Truncating the repulsion without losing the lower bound

Example 1: dichlorine monoxide with its Cl1–O and O–Cl3 bonds stretched to 1.90 Å, in 6-31G

Dichlorine monoxide (Cl₂O, SMILES ClOCl, with its heavy atoms numbered from the left), with its Cl1–O and O–Cl3 bonds stretched from 1.69 to 1.90 Å. Its nuclei are fixed at these points, in Å:
Cl1 0 −1.601 0.195
O 0 0 −0.829
Cl3 0 1.601 0.195
We keep 20 electrons in 24 localized RHF/6-31G orbitals, and freeze 22 core electrons. Filled in Hartree–Fock: 1 = s(Cl1), 2 = p(Cl1), 3 = px(Cl1), 4 = σ(Cl1–O), 5 = s(O), 6 = px(O), 7 = σ(O–Cl3), 8 = s(Cl3), 9 = p(Cl3), 10 = px(Cl3). Empty: 11 = σ*(Cl1–O), 12 = σ*(O–Cl3). Outer (empty, and beyond the valence shells): 13–16 = s, px, py, pz on Cl1; 17–20 = s, px, py, pz on O; 21–24 = s, px, py, pz on Cl3.

H is the Hamiltonian in these orbitals, defined by its integrals rounded to doubles, and E₀ is its lowest singlet energy, in this finite basis and not the continuum. Energies are in millihartree, measured from the Hartree–Fock energy, rounded to −993.58446 hartree. Hartree–Fock means the solution that our iterations reach, which need not be the lowest. Bounds are proved, rounding errors included, and other numbers are only computed. The bounds are rounded outwards, and the windows between them come from the printed numbers. A solve can stop short of its optimum, usually by under 0.1 millihartree, so two solves of the same program can differ slightly.

A lower bound comes from a semidefinite program that writes H minus the bound as a sum of squares, plus terms that vanish at this electron number and spin. The P, Q and G conditions supply the squares O†O in which O is a sum of terms a_p a_q (P), of terms a†_p a†_q (Q), or of terms a†_p a_q and a constant (G). The T2′ condition supplies (C + u)†(C + u) + (C + v)(C + v)†, whose three-body parts cancel. Here C is a sum of cubic terms a†_p a_q a_r, and u and v are sums of single annihilators. We use the doublet part of T2′, in which C has spin ½ and is a sum of terms E_pq a_r, where E_pq = a†_p↑ a_q↑ + a†_p↓ a_q↓. The dual program minimizes the energy over one- and two-electron density matrices that give the vanishing terms a zero mean and no allowed square a negative one. No real state need have these relaxed density matrices.

An upper bound comes from a trial state, for which we try two or more choices of orbitals and starting point, suggested by a rough solve with T2′, and keep the most promising. Apart from the bound, we compute the state's second-order perturbation correction, from a random sample of its terms if there are too many to sum.

A selected-CI trial state of about 1 million determinants in localized orbitals gives E₀ ≤ −274.1, and second-order perturbation theory would lower its energy by 1.2. P, Q and G give E₀ ≥ −341.7, so the window between the bounds is 67.6 wide. Adding T2′ gives E₀ ≥ −278.0, a window of 3.9.

Large calculations often approximate the integrals by a few factors, but simply dropping the rest could move the energy either way. Here is a truncation that can only lower it. As a matrix on the 24·25/2 = 300 pairs of orbitals, (pq|rs) is positive semidefinite, so it is a sum of products L_pq L_rs, with symmetric factors L. Let L̂ = Σ L_pq a†_p a_q, summed over spin. Each factor contributes ½L̂² to H, less a one-electron term that cancels the self-repulsion. We keep every one-electron term. But for all except the first k factors we replace ½L̂² by its tangent ℓL̂ − ½ℓ², which lowers H by the square ½(L̂ − ℓ)². We then bound what is left with P, Q, G and T2′.

With ℓ equal to the trial state's mean of L̂, the loss is, to first order, half the sum of the dropped factors' variances, unless the truncation brings another state down. Any orthogonal mixing of the factors gives the same integrals, so we compare four ways to choose them. For each we show some factors, with their largest elements L_pq in √hartree, and then truncate further and further.

Eigenvectors. Diagonalize the matrix (pq|rs) on ordered pairs, and take the largest eigenvalues first.
factor | largest elements | Σ L_pq² | variance in the trial state
1 | 0.78 at 5,5: s(O), s(O); 0.78 at 6,6; 0.68 at 7,7 | 7900 | 150
2 | 0.41 at 5,5: s(O), s(O); 0.37 at 6,6; −0.35 at 1,1 | 2600 | 410
3 | 0.46 at 8,8: s(Cl3), s(Cl3); −0.46 at 1,1; −0.41 at 3,3 | 2400 | 240
5 | 0.34 at 6,5: px(O), s(O); 0.26 at 18,17; 0.11 at 3,1 | 560 | 38
13 | 0.18 at 2,1: p(Cl1), s(Cl1); −0.18 at 9,8; −0.12 at 24,21 | 350 | 95
18 | 0.13 at 20,19: outer pz(O), outer py(O); −0.09 at 11,11; 0.09 at 12,12 | 160 | 51
38 | 0.05 at 5,5: s(O), s(O); −0.05 at 11,4; 0.05 at 12,7 | 69 | 32
Keeping the first k:
k | largest error in an integral | half the dropped variance in Hartree–Fock | in the trial state | E₀ ≥ | loss
141 | 0.0022 | 0.052 | 0.052 | −278.1 | 0.1
103 | 0.12 | 1.6 | 1.6 | −279.6 | 1.6
73 | 1.8 | 18 | 19 | −296.8 | 18.8
58 | 3.4 | 43 | 44 | −322.1 | 44.1
38 | 16 | 250 | 260 | −537.8 | 259.8
26 | 35 | 490 | 490 | −775.0 | 497.0

Pivoted Cholesky. Each factor removes the largest remaining diagonal element (pq|pq).
factor | largest elements | Σ L_pq² | variance in the trial state
1 | 0.92 at 5,5: s(O), s(O); 0.83 at 6,6; 0.68 at 20,20 | 6200 | 290
2 | 0.73 at 8,8: s(Cl3), s(Cl3); 0.64 at 10,10; 0.64 at 9,9 | 3100 | 220
3 | 0.72 at 1,1: s(Cl1), s(Cl1); 0.63 at 3,3; 0.63 at 2,2 | 2900 | 230
5 | 0.36 at 7,7: σ(O–Cl3), σ(O–Cl3); 0.22 at 12,12; 0.16 at 20,17 | 600 | 110
8 | 0.34 at 4,4: σ(Cl1–O), σ(Cl1–O); 0.20 at 11,11; 0.15 at 5,4 | 480 | 98
39 | 0.14 at 6,6: px(O), px(O); 0.03 at 7,5; 0.03 at 5,4 | 37 | 8.7
47 | 0.12 at 16,2: outer pz(Cl1), p(Cl1); 0.04 at 13,1; −0.04 at 11,1 | 52 | 38
Keeping the first k:
k | largest error in an integral | half the dropped variance in Hartree–Fock | in the trial state | E₀ ≥ | loss
141 | 0.0081 | 0.14 | 0.14 | −278.2 | 0.2
103 | 0.39 | 5.0 | 4.9 | −283.0 | 5.0
73 | 4.8 | 75 | 75 | −353.1 | 75.1
58 | 9.0 | 180 | 180 | −456.4 | 178.4
38 | 20 | 420 | 410 | −691.9 | 413.9

Fluctuations in Hartree–Fock. Mix the factors so that their covariance matrix in Hartree–Fock is diagonal, and take the largest variance first. To break ties, we first add 10⁻⁴ times their overlap matrix Σ L_pq L′_pq.
factor | largest elements | Σ L_pq² | variance in the trial state
1 | 0.63 at 5,5: s(O), s(O); 0.60 at 6,6; 0.43 at 20,20 | 3200 | 580
2 | 0.40 at 8,8: s(Cl3), s(Cl3); −0.40 at 1,1; 0.33 at 10,10 | 1800 | 330
3 | 0.36 at 1,1: s(Cl1), s(Cl1); 0.36 at 8,8; 0.29 at 3,3 | 1500 | 320
5 | 0.27 at 7,7: σ(O–Cl3), σ(O–Cl3); 0.27 at 4,4; 0.24 at 6,6 | 910 | 170
10 | 0.14 at 15,15: outer py(Cl1), outer py(Cl1); −0.14 at 23,23; 0.14 at 16,16 | 420 | 100
12 | 0.11 at 22,8: outer px(Cl3), s(Cl3); 0.11 at 14,1; −0.11 at 10,8 | 160 | 95
30 | 0.11 at 6,5: px(O), s(O); 0.11 at 18,17; 0.09 at 10,8 | 160 | 35
Keeping the first k:
k | largest error in an integral | half the dropped variance in Hartree–Fock | in the trial state | E₀ ≥ | loss
141 | 0.46 | under 0.001 | 0.075 | −278.1 | 0.1
103 | 9.3 | 0.025 | 1.2 | −279.3 | 1.3
73 | 32 | 0.85 | 3.6 | −282.0 | 4.0
58 | 270 | 6.1 | 12 | −291.3 | 13.3
38 | 310 | 81 | 97 | −431.8 | 153.8
26 | 320 | 260 | 280 | −686.3 | 408.3

Fluctuations in the trial state. Do the same with their covariance in the trial state.
factor | largest elements | Σ L_pq² | variance in the trial state
1 | 0.60 at 5,5: s(O), s(O); 0.58 at 6,6; 0.41 at 20,20 | 3000 | 600
2 | 0.39 at 1,1: s(Cl1), s(Cl1); −0.39 at 8,8; 0.32 at 3,3 | 1700 | 330
3 | 0.36 at 8,8: s(Cl3), s(Cl3); 0.36 at 1,1; 0.30 at 10,10 | 1500 | 320
5 | 0.20 at 5,5: s(O), s(O); 0.18 at 20,5; −0.18 at 20,17 | 420 | 180
26 | 0.06 at 14,2: outer px(Cl1), p(Cl1); 0.06 at 22,9; 0.06 at 15,3 | 68 | 38
34 | 0.13 at 2,1: p(Cl1), s(Cl1); −0.13 at 9,8; 0.10 at 16,13 | 180 | 29
46 | 0.11 at 9,9: p(Cl3), p(Cl3); −0.11 at 2,2; 0.09 at 10,10 | 140 | 9.5
Keeping the first k:
k | largest error in an integral | half the dropped variance in Hartree–Fock | in the trial state | E₀ ≥ | loss
141 | 0.034 | 0.0060 | 0.011 | −278.1 | 0.1
103 | 4.4 | 0.22 | 0.40 | −278.5 | 0.5
73 | 200 | 1.1 | 2.6 | −280.8 | 2.8
58 | 250 | 6.8 | 11 | −289.8 | 11.8
38 | 310 | 82 | 96 | −422.6 | 144.6
26 | 310 | 260 | 280 | −682.3 | 404.3

The point ℓ can matter too. Any other choice adds ½ Σ (⟨L̂⟩ − ℓ)² to the first-order loss. Keeping 73 eigenvectors:
ℓ for each factor | that addition, in the trial state | E₀ ≥ | loss
its mean in the trial state | 0 | −296.8 | 18.8
its mean in Hartree–Fock | 0.042 | −296.8 | 18.8
0 | 4.1 | −300.8 | 22.8

Among these tries, the fewest factors that still beat P, Q and G on the whole H are 58 for eigenvectors, 58 for Hartree–Fock fluctuations, 58 for trial-state fluctuations and 103 for Cholesky factors.

Example 2: dimethylamine with its N–H7 bond stretched to 1.20 Å, in the valence orbitals of 6-31G

The definitions and methods carry over from above, with every symbol now referring to this example.

Dimethylamine (C₂H₇N, SMILES CNC, with its heavy atoms numbered from the left), with its N–H7 bond stretched from 1.02 to 1.20 Å. Its nuclei are fixed at these points, in Å:
C1 −0.016 −0.229 −1.205
N 0.155 0.556 0
C3 −0.016 −0.229 1.205
H4 0.103 0.419 −2.071
H5 −0.995 −0.73 −1.269
H6 0.76 −0.994 −1.233
H7 −0.629 1.464 0
H8 0.76 −0.994 1.233
H9 −0.995 −0.73 1.269
H10 0.103 0.419 2.071
We keep 20 electrons in 19 localized RHF/6-31G valence orbitals, freeze 6 core electrons and leave out everything beyond the span of the intrinsic atomic orbitals (built on a minimal ANO-RCC basis). Filled in Hartree–Fock: 1 = σ(C1–N), 2 = σ(C1–H4), 3 = σ(C1–H5), 4 = σ(C1–H6), 5 = sp(N), 6 = σ(N–C3), 7 = σ(N–H7), 8 = σ(C3–H8), 9 = σ(C3–H9), 10 = σ(C3–H10). Empty: 11 = σ*(C1–N), 12 = σ*(C1–H4), 13 = σ*(C1–H5), 14 = σ*(C1–H6), 15 = σ*(N–C3), 16 = σ*(N–H7), 17 = σ*(C3–H8), 18 = σ*(C3–H9), 19 = σ*(C3–H10).

Energies are in millihartree, measured from the Hartree–Fock energy, rounded to −134.15390 hartree.

A selected-CI trial state of about 1.9 million determinants in localized orbitals gives E₀ ≤ −211.6, and second-order perturbation theory would lower its energy by 0.11. P, Q and G give E₀ ≥ −283.4, so the window between the bounds is 71.8 wide. Adding T2′ gives E₀ ≥ −213.3, a window of 1.7.

Eigenvectors.
factor | largest elements | Σ L_pq² | variance in the trial state
1 | 0.71 at 1,1: σ(C1–N), σ(C1–N); 0.71 at 6,6; 0.70 at 15,15 | 6700 | 79
2 | 0.42 at 10,10: σ(C3–H10), σ(C3–H10); −0.42 at 2,2; 0.41 at 19,19 | 2400 | 190
3 | 0.42 at 5,5: sp(N), sp(N); 0.38 at 7,7; 0.38 at 16,16 | 1600 | 310
5 | 0.26 at 10,10: σ(C3–H10), σ(C3–H10); 0.26 at 2,2; −0.24 at 9,9 | 680 | 150
9 | 0.17 at 1,1: σ(C1–N), σ(C1–N); −0.17 at 6,6; 0.15 at 14,4 | 490 | 220
14 | 0.08 at 17,8: σ*(C3–H8), σ(C3–H8); 0.08 at 14,4; 0.08 at 15,10 | 240 | 130
20 | 0.09 at 1,1: σ(C1–N), σ(C1–N); −0.09 at 6,6; 0.07 at 11,11 | 96 | 34
Keeping the first k:
k | largest error in an integral | half the dropped variance in Hartree–Fock | in the trial state | E₀ ≥ | loss
126 | 8.0×10⁻⁴ | 0.023 | 0.023 | −213.3 | within rounding
78 | 0.048 | 1.2 | 1.2 | −214.5 | 1.2
58 | 0.89 | 14 | 14 | −227.4 | 14.1
43 | 1.8 | 41 | 42 | −255.6 | 42.3
30 | 14 | 130 | 130 | −345.4 | 132.1
19 | 36 | 340 | 320 | −542.8 | 329.5

Pivoted Cholesky.
factor | largest elements | Σ L_pq² | variance in the trial state
1 | 0.86 at 1,1: σ(C1–N), σ(C1–N); 0.78 at 11,11; 0.60 at 5,5 | 4800 | 140
2 | 0.78 at 10,10: σ(C3–H10), σ(C3–H10); 0.72 at 19,19; 0.43 at 17,17 | 2300 | 110
3 | 0.68 at 2,2: σ(C1–H4), σ(C1–H4); 0.61 at 12,12; 0.29 at 14,14 | 1300 | 110
5 | 0.62 at 4,4: σ(C1–H6), σ(C1–H6); 0.53 at 14,14; 0.18 at 13,13 | 900 | 100
19 | 0.25 at 11,1: σ*(C1–N), σ(C1–N); −0.04 at 16,16; 0.03 at 12,12 | 180 | 130
21 | 0.18 at 19,19: σ*(C3–H10), σ*(C3–H10); 0.04 at 18,18; 0.04 at 17,17 | 36 | 1.8
27 | 0.15 at 5,1: sp(N), σ(C1–N); −0.12 at 11,5; −0.04 at 13,11 | 120 | 48
Keeping the first k:
k | largest error in an integral | half the dropped variance in Hartree–Fock | in the trial state | E₀ ≥ | loss
126 | 0.0040 | 0.065 | 0.065 | −213.4 | 0.1
78 | 0.22 | 3.5 | 3.5 | −216.8 | 3.5
58 | 2.0 | 27 | 27 | −240.2 | 26.9
43 | 6.9 | 99 | 97 | −310.7 | 97.4
30 | 21 | 420 | 400 | −622.4 | 409.1

Fluctuations in Hartree–Fock.
factor | largest elements | Σ L_pq² | variance in the trial state
1 | 0.38 at 5,5: sp(N), sp(N); −0.31 at 11,1; 0.31 at 15,6 | 1200 | 430
2 | 0.23 at 15,15: σ*(N–C3), σ*(N–C3); −0.23 at 11,11; 0.20 at 19,19 | 1200 | 390
3 | 0.44 at 11,11: σ*(C1–N), σ*(C1–N); 0.44 at 15,15; 0.43 at 1,1 | 1900 | 360
5 | 0.21 at 18,18: σ*(C3–H9), σ*(C3–H9); 0.21 at 13,13; 0.21 at 9,9 | 500 | 210
14 | 0.16 at 9,9: σ(C3–H9), σ(C3–H9); −0.16 at 3,3; 0.10 at 18,18 | 320 | 110
16 | 0.16 at 7,7: σ(N–H7), σ(N–H7); 0.14 at 16,16; −0.10 at 10,10 | 290 | 100
32 | 0.09 at 3,3: σ(C1–H5), σ(C1–H5); −0.09 at 9,9; −0.08 at 18,18 | 42 | 5.9
Keeping the first k:
k | largest error in an integral | half the dropped variance in Hartree–Fock | in the trial state | E₀ ≥ | loss
126 | 0.012 | under 0.001 | 0.0091 | −213.3 | within rounding
78 | 11 | 0.025 | 4.2 | −217.7 | 4.4
58 | 110 | 1.1 | 7.9 | −221.6 | 8.3
43 | 350 | 8.1 | 18 | −231.7 | 18.4
30 | 390 | 33 | 45 | −259.5 | 46.2
19 | 430 | 160 | 170 | −392.0 | 178.7

Fluctuations in the trial state.
factor | largest elements | Σ L_pq² | variance in the trial state
1 | 0.33 at 5,5: sp(N), sp(N); 0.31 at 15,6; −0.31 at 11,1 | 1100 | 430
2 | 0.22 at 11,11: σ*(C1–N), σ*(C1–N); −0.22 at 15,15; 0.20 at 12,12 | 1200 | 390
3 | 0.46 at 11,11: σ*(C1–N), σ*(C1–N); 0.46 at 15,15; 0.46 at 1,1 | 2000 | 360
5 | 0.21 at 18,18: σ*(C3–H9), σ*(C3–H9); 0.21 at 13,13; 0.20 at 9,9 | 500 | 210
22 | 0.04 at 15,8: σ*(N–C3), σ(C3–H8); 0.04 at 11,4; 0.04 at 17,15 | 79 | 40
35 | 0.13 at 4,4: σ(C1–H6), σ(C1–H6); −0.13 at 8,8; −0.11 at 17,17 | 140 | 4.5
38 | 0.06 at 10,10: σ(C3–H10), σ(C3–H10); −0.06 at 2,2; −0.06 at 12,12 | 25 | 3.5
Keeping the first k:
k | largest error in an integral | half the dropped variance in Hartree–Fock | in the trial state | E₀ ≥ | loss
126 | 0.015 | under 0.001 | 0.0039 | −213.3 | within rounding
78 | 1.4 | 0.21 | 0.38 | −213.7 | 0.4
58 | 270 | 2.4 | 4.0 | −217.3 | 4.0
43 | 350 | 9.5 | 17 | −230.9 | 17.6
30 | 390 | 33 | 45 | −259.2 | 45.9
19 | 420 | 160 | 170 | −391.4 | 178.1

The point ℓ can matter too. Keeping 58 eigenvectors:
ℓ for each factor | that addition, in the trial state | E₀ ≥ | loss
its mean in the trial state | 0 | −227.4 | 14.1
its mean in Hartree–Fock | 0.0032 | −227.4 | 14.1
0 | 0.85 | −228.3 | 15.0

Among these tries, the fewest factors that still beat P, Q and G on the whole H are 30 for Hartree–Fock fluctuations, 30 for trial-state fluctuations, 43 for eigenvectors and 58 for Cholesky factors.